Spin conditions in density-matrix bounds: the H₄⁻ ring at 1.3 Å, (5e, 6o)

The 4 protons lie in order on a regular polygon with the side 1.3 Å. H is the Coulomb Hamiltonian of 5 electrons in the 6 natural orbitals of a ²B₁u CASSCF/6-31G solution. This finite model is defined by its integrals in double precision, and its lower bounds say nothing about the continuum.

Orbitals (D2h labels; main atomic weights; outer means beyond the valence shells):
1 (ag): σ; H2/H4 1s 53%, H1/H3 1s 47%
2 (b₂u): nonbonding; H1/H3 1s 95%
3 (b₁u): nonbonding; H2/H4 1s 97%
4 (ag): σ*; H1/H3 1s 52%, H2/H4 1s 46%
5 (b₂u): outer H1/H3 s
6 (b₁u): outer H2/H4 s

The determinant Φ with occupations |221000⟩ and unpaired spins up lies at −1.9661 hartree. E is H's lowest doublet eigenvalue, in millihartree (mEh) from there, and −E will be called the correlation energy. How much does each way of imposing the spin tighten the lower bound, and can the bounds order the doublet and the quartet of this H?

Energy bounds are rounded outwards (lower ones down, upper ones up). The gaps and percentages that follow come from the printed numbers.

⟨H⟩ is linear in the one- and two-electron density matrices (the moments), so its minimum under conditions that every state obeys is a lower bound, here certified in interval arithmetic. The minimizing moments are called the optimum. With annihilators a, occupations n = a†a and their total N, ⟨B†B⟩ ≥ 0 for any linear combination B of monomials aa (D), a†a† (Q) or a†a (G). For aaa (T1) or a†aa (T2), the three-electron terms cancel in ⟨B†B + BB†⟩ ≥ 0. T2′ is ⟨B†B + CC†⟩ ≥ 0, where C is of type a†aa and B adds single annihilators to it.

Full CI (54 ²B₁u functions) gives a state Ψ with the leading weights |221000⟩ 0.944, |121100⟩ 0.026, |201200⟩ 0.018, |111110⟩ 0.0040, |021200⟩ 0.0036, |201020⟩ 0.0013 and occupations 1.959, 1.956, 1.000, 0.075, 0.008, 0.003. Another doublet lies only about 1.3 mEh higher, so an optimum may resemble a mixture of states more than Ψ. Ψ proves E ≤ −52.057 and is numerically exact, so a lower bound's gap to that is its own slack. The lowest quartet (⁴B₃g, led by |211100⟩ 0.984, |121010⟩ 0.0044) is at most 151.336 and the lowest sextet (⁶B₁u, led by |111110⟩ 0.998, |110111⟩ 0.0018) is at most 1150.1.

With only ⟨X(N − 5)⟩ = 0, for X = 1 or a†a, every spin is admitted. ⟨X(S_z − 1/2)⟩ = 0 admits every S ≥ 1/2. ⟨S²⟩ = 3/4 can also be put on spin-averaged moments. One can also fix ⟨S²⟩ together with any S_z of the doublet. In the top component, S_z = 1/2, which is Ψ's and has 3 ↑ and 2 ↓ electrons, ⟨S₋S₊⟩ = 3/4 − 1/2×3/2 = 0, so ⟨XS₊⟩ = 0 as well.

Lower bounds on E, with gaps over the correlation energy:
imposed | moments | DQG | DQG+T1 | DQG+T1+T2′ | seconds | ⟨S²⟩ at DQG
no spin | 120 | −72.8 (40%) | −64.42 (24%) | −54.13 (4.0%) | 0.06/0.09/0.3 | 0.71
S², averaged | 120 | −72.5 (39%) | −62.10 (19%) | −53.754 (3.3%) | 0.06/0.09/0.3 | 0.75
S_z = 1/2 alone | 276 | −60.38 (16%) | −54.23 (4.2%) | −52.187 (0.25%) | 0.1/0.2/1.2 | 0.76
S², S_z = 1/2, S₊ | 276 | −60.11 (15%) | −54.18 (4.1%) | −52.159 (0.20%) | 0.1/0.2/1.2 | 0.75

The top component closes 61% of the averaged DQG gap.

With S_z = 1/2 alone, the DQG optimum breaks ⟨XS₊⟩ = 0 for X = a†₃↓a₃↑.
term of XS₊ | Ψ | that optimum
a†₁↑a†₃↓a₃↑a₁↓ | −0.008 | −0.007
a†₂↑a†₃↓a₃↑a₂↓ | −0.001 | 0.004
n₃↓ − n₃↑n₃↓ | 0.018 | 0.018
a†₃↓a†₄↑a₄↓a₃↑ | −0.009 | −0.006
a†₃↓a†₅↑a₅↓a₃↑ | 0.000 | 0.000
a†₃↓a†₆↑a₆↓a₃↑ | 0.000 | −0.001
sum | 0.000 | 0.008

Even in the top component, the DQG optimum violates T1, for example on orbitals 1 [σ], 2, 3 [nonbonding] and 4 [σ*]. Take B₁ = a₂↓a₂↑a₁↓, B₂ = a₃↓a₃↑a₁↓ and B₃ = a₄↓a₄↑a₁↓ (braces are anticommutators).
rounded mean of | Ψ | DQG
{B₁†, B₁} = n₁↓n₂↑n₂↓ + (1−n₁↓)(1−n₂↑)(1−n₂↓) = 1 − n₁↓ − n₂↑ − n₂↓ + n₁↓n₂↑ + n₁↓n₂↓ + n₂↑n₂↓ | 0.948 | 0.567
{B₂†, B₂} = n₁↓n₃↑n₃↓ + (1−n₁↓)(1−n₃↑)(1−n₃↓) | 0.001 | 0.393
{B₃†, B₃} = n₁↓n₄↑n₄↓ + (1−n₁↓)(1−n₄↑)(1−n₄↓) | 0.019 | 0.012
{B₁†, B₂} = [n₁↓ + (1−n₁↓)]a†₂↑a†₂↓a₃↓a₃↑ = a†₂↑a†₂↓a₃↓a₃↑ | 0.000 | −0.001
{B₁†, B₃} = [n₁↓ + (1−n₁↓)]a†₂↑a†₂↓a₄↓a₄↑ = a†₂↑a†₂↓a₄↓a₄↑ | −0.131 | −0.086
{B₂†, B₃} = [n₁↓ + (1−n₁↓)]a†₃↑a†₃↓a₄↓a₄↑ = a†₃↑a†₃↓a₄↓a₄↑ | 0.000 | −0.058
For B = B₁ + B₂ + 5B₃, the last column gives ⟨B†B + BB†⟩ = 0.567 + 0.393 + 25×0.012 − 2×0.001 − 10×0.086 − 10×0.058 = −0.182, against 0.114 in Ψ. Alone, this 3×3 block gives E ≥ −58.58, closing 19% of the gap.

There too, the DQG optimum violates T2, for example on orbitals 2, 3 [nonbonding] and 4 [σ*]. Take B₁ = a†₂↑a₄↓a₃↓, B₂ = a†₃↑a₄↓a₂↓ and B₃ = a†₄↑a₃↓a₂↓.
rounded mean of | Ψ | DQG
{B₁†, B₁} = (1−n₂↑)n₃↓n₄↓ + n₂↑(1−n₃↓)(1−n₄↓) = n₂↑ − n₂↑n₃↓ − n₂↑n₄↓ + n₃↓n₄↓ | 0.950 | 0.565
{B₂†, B₂} = n₂↓(1−n₃↑)n₄↓ + (1−n₂↓)n₃↑(1−n₄↓) | 0.003 | 0.393
{B₃†, B₃} = n₂↓n₃↓(1−n₄↑) + (1−n₂↓)(1−n₃↓)n₄↑ | 0.020 | 0.012
{B₁†, B₂} = −[n₄↓ + (1−n₄↓)]a†₃↑a†₃↓a₂↓a₂↑ = −a†₃↑a†₃↓a₂↓a₂↑ | 0.000 | 0.001
{B₁†, B₃} = [n₃↓ + (1−n₃↓)]a†₄↑a†₄↓a₂↓a₂↑ = a†₄↑a†₄↓a₂↓a₂↑ | −0.131 | −0.086
{B₂†, B₃} = −[n₂↓ + (1−n₂↓)]a†₄↑a†₄↓a₃↓a₃↑ = −a†₄↑a†₄↓a₃↓a₃↑ | 0.000 | 0.058
For B = B₁ − B₂ + 5B₃, the last column gives ⟨B†B + BB†⟩ = 0.565 + 0.393 + 25×0.012 − 2×0.001 − 10×0.086 − 10×0.058 = −0.184, against 0.143 in Ψ. Alone, this 3×3 block gives E ≥ −59.30, closing 10% of the gap.

With averaged moments, the DQG optimum violates T1, for example on orbitals 2, 3 [nonbonding] and 4 [σ*]. Take B₁ = a₄↑a₃↓a₂↑ and B₂ = a₄↑a₃↑a₂↓.
rounded mean of | averaged Ψ | DQG
{B₁†, B₁} = n₂↑n₃↓n₄↑ + (1−n₂↑)(1−n₃↓)(1−n₄↑) = 1 − n₂↑ − n₃↓ − n₄↑ + n₂↑n₃↓ + n₂↑n₄↑ + n₃↓n₄↑ | 0.015 | 0.005
{B₂†, B₂} = n₂↓n₃↑n₄↑ + (1−n₂↓)(1−n₃↑)(1−n₄↑) | 0.006 | 0.001
{B₁†, B₂} = [n₄↑ + (1−n₄↑)]a†₂↑a†₃↓a₃↑a₂↓ = a†₂↑a†₃↓a₃↑a₂↓ | −0.001 | 0.013
In the last column the cross term's size exceeds the Cauchy–Schwarz limit √(0.005×0.001) = 0.002. For B = B₁ − B₂, ⟨B†B + BB†⟩ = 0.005 + 0.001 − 2×0.013 = −0.020, against 0.023 in the averaged Ψ.

The quartet is bounded with averaged moments and ⟨S²⟩ = 15/4. With the top component's bounds and the two trial energies, that encloses its height above the doublet.
conditions | quartet ≥ | at least | at most
DQG | 143.34 | 143.34 − (−52.057) = 195.397 | 151.336 − (−60.11) = 211.446
DQG+T1 | 149.19 | 149.19 − (−52.057) = 201.247 | 151.336 − (−54.18) = 205.516
DQG+T1+T2′ | 150.950 | 150.950 − (−52.057) = 203.007 | 151.336 − (−52.159) = 203.495
DQG proves that the doublet is the lower of the two in these orbitals, and the last rung pins the splitting to a width of 0.488, or 0.24% of the trial energies' difference.